Order of two Bloch levels at X in a rectangular lattice with plane group pm

A particle in the infinite continuum has H = −∇² + V, with

V = 0.5 C₁ + 0.4 C₂ − 0.6 C₃
C₁ = cos x
C₂ = sin y
C₃ = cos x cos y

The coordinates are the phases bᵢ·r of the cell's reciprocal basis, so ∇² = ∂x² + 1.5∂y², with energies in units of ħ²b₁²/2m. Reciprocal vectors G = (h, j) have integer entries, and |G|² = h² + 1.5j².

At Bloch vector k = (1/2, 0), sector A is even under (x, y) → (−x, y). Sector B is odd under (−x, y). Bound their lowest levels, E_A and E_B, and Δ = E_B − E_A.

Bounds are rounded outwards (lower ones down, upper ones up). Percentages and bounds on Δ come from the printed numbers.

Term by term V ≥ −(0.5×1 + 0.4×1 + 0.6×1) = −1.5, and subdividing the cell proves V ≥ v = −1.23.

Sector A has symmetrized waves of kinetic energy 0.25, 1.75, 1.75, …, of which nine are needed.

function | kinetic energy t | mean square
f₁ = cos(x/2) | 0.25 | 1/2
f₂ = cos(x/2) cos y | 1.75 | 1/4
f₃ = cos(x/2) sin y | 1.75 | 1/4
f₄ = cos(3x/2) | 2.25 | 1/2
f₅ = cos(3x/2) cos y | 3.75 | 1/4
f₆ = cos(3x/2) sin y | 3.75 | 1/4
f₇ = cos(x/2) cos 2y | 6.25 | 1/4
f₈ = cos(x/2) sin 2y | 6.25 | 1/4
f₉ = cos(3x/2) sin 2y | 8.25 | 1/4

C₁f₁ = (1/2) f₁ + (1/2) f₄
C₂f₁ = f₃
C₃f₁ = (1/2) f₂ + (1/2) f₅
Vf₁ = 0.25 f₁ − 0.3 f₂ + 0.4 f₃ + 0.25 f₄ − 0.3 f₅
C₁f₃ = (1/2) f₃ + (1/2) f₆
C₂f₃ = (1/2) f₁ − (1/2) f₇
C₃f₃ = (1/4) f₈ + (1/4) f₉
Vf₃ = 0.2 f₁ + 0.25 f₃ + 0.25 f₆ − 0.2 f₇ − 0.15 f₈ − 0.15 f₉

So f₁ has energy θ = 0.25 + 0.25 = 0.5, and squared couplings (after normalization) w₂ = 0.3²/2 = 0.045, w₃ = 0.4²/2 = 0.08, w₄ = 0.25² = 0.0625 and w₅ = 0.3²/2 = 0.045. Orthogonal to f₁ and f₃, H ≥ t + v ≥ 1.75 − 1.23 = 0.52. So E = 0.211 is a lower bound if the Schur complement of H − E on f₁ and f₃ is nonnegative. Each other function lowers that by at most the product of its couplings over t + v − E, which leaves 1/2 × [[a, b], [b, c]], with
a = 0.289 − 0.045/0.309 − 0.0625/0.809 − 0.045/2.309 ≥ 0.0466
c = 0.8945 − 0.03125/2.309 − 0.03125/4.809 − 0.01125/6.809 ≥ 0.8728
b = 0.2
As a > 0 and ac ≥ b², E_A ≥ 0.211. From above, f₁ + u f₃ has energy (0.5 + 0.4 u + u²)/(1 + 0.5 u²), and u = −0.26 gives E_A ≤ 0.449.

Sector B starts at t = 0.25, 1.75, 1.75, …, of which nine are needed.

function | t | mean square
g₁ = sin(x/2) | 0.25 | 1/2
g₂ = sin(x/2) sin y | 1.75 | 1/4
g₃ = sin(x/2) cos y | 1.75 | 1/4
g₄ = sin(3x/2) | 2.25 | 1/2
g₅ = sin(3x/2) sin y | 3.75 | 1/4
g₆ = sin(3x/2) cos y | 3.75 | 1/4
g₇ = sin(x/2) sin 2y | 6.25 | 1/4
g₈ = sin(x/2) cos 2y | 6.25 | 1/4
g₉ = sin(3x/2) sin 2y | 8.25 | 1/4

C₁g₁ = −(1/2) g₁ + (1/2) g₄
C₂g₁ = g₂
C₃g₁ = −(1/2) g₃ + (1/2) g₆
Vg₁ = −0.25 g₁ + 0.4 g₂ + 0.3 g₃ + 0.25 g₄ − 0.3 g₆
C₁g₂ = −(1/2) g₂ + (1/2) g₅
C₂g₂ = (1/2) g₁ − (1/2) g₈
C₃g₂ = −(1/4) g₇ + (1/4) g₉
Vg₂ = 0.2 g₁ − 0.25 g₂ + 0.25 g₅ + 0.15 g₇ − 0.2 g₈ − 0.15 g₉

Here θ = 0.25 − 0.25 = 0, and w₂ = 0.4²/2 = 0.08, w₃ = 0.3²/2 = 0.045, w₄ = 0.25² = 0.0625 and w₆ = 0.3²/2 = 0.045. Keeping g₁ and g₂, with E = −0.182 below 1.75 − 1.23:
a = 0.182 − 0.045/0.702 − 0.0625/1.202 − 0.045/2.702 ≥ 0.0492
c = 0.841 − 0.03125/2.702 − 0.03125/5.202 − 0.01125/7.202 ≥ 0.8218
b = 0.2
As a > 0 and ac ≥ b², E_B ≥ −0.182. From above, g₁ + u g₂ has energy (0.4 u + 0.75 u²)/(1 + 0.5 u²), and u = −0.26 gives E_B ≤ −0.051.

So far −0.631 ≤ Δ ≤ −0.262, which already puts B lower. Now let P project on a sector's n functions of least kinetic energy, listed above or not. Ritz's upper bound ignores the rest. Schur's lower bound keeps the couplings to them, but lowers V to −1.23 among them. Aronszajn's lowers W = V + 1.23 ≥ 0 to WP(PWP)⁻¹PW, and also bounds the second level, which Temple's inequality needs.

sector | n | Ritz (upper) | Schur | Aronszajn | Temple | (upper − best lower)/splitting | time
A | 1 | 0.50 | 0.10 | 0.16 | −11.13 | 66% | 10 ms
A | 3 | 0.421 | 0.331 | 0.340 | 0.296 | 16% | 14 ms
A | 9 | 0.38323 | 0.38269 | 0.38271 | 0.38088 | 0.10% | 9 ms
A | 20 | 0.38278367 | 0.38278332 | 0.38278333 | 0.38278007 | 6.6×10⁻⁵% | 15 ms
B | 1 | 0.00 | −0.24 | −0.20 | −0.45 | 39% | 14 ms
B | 3 | −0.079 | −0.167 | −0.154 | −0.193 | 15% | 9 ms
B | 9 | −0.12813 | −0.12869 | −0.12867 | −0.13060 | 0.11% | 20 ms
B | 20 | −0.12861337 | −0.12861384 | −0.12861383 | −0.12861793 | 9.0×10⁻⁵% | 16 ms

Hence −0.51139750 ≤ Δ ≤ −0.51139670, and B is lower. Among all the levels at this k (uncertified), E_A is band 2 and E_B is band 1.

First-order perturbation theory gives Δ = −0.5. Second order gives 0.5 − 0.125/1.5 − 0.0625/2 − 0.045/3.5 ≈ 0.37256 for A, which is provably too low, by about 2.0% of |Δ|. For B it gives 0 − 0.125/1.5 − 0.0625/2 − 0.045/3.5 ≈ −0.12744, which is provably too high, by about 0.23% of |Δ|.

Against E_A ≈ 0.3827834 (from a more precise calculation), at n = 9 the Ritz value, 0.3832226, is 0.0004392 too high and the Schur bound, 0.3826974, is 0.0000860 too low. The omitted part of the state has mean kinetic energy 8.0 and mean potential −0.005 (uncertified), where the bound assumes −1.23. Giving every omitted function the least of their kinetic energies, 7.75, makes the Schur bound 0.3826705, which multiplies its error by 1.3. Using the floor −1.5 instead makes the Schur bound 0.3826741, which multiplies its error by 1.3.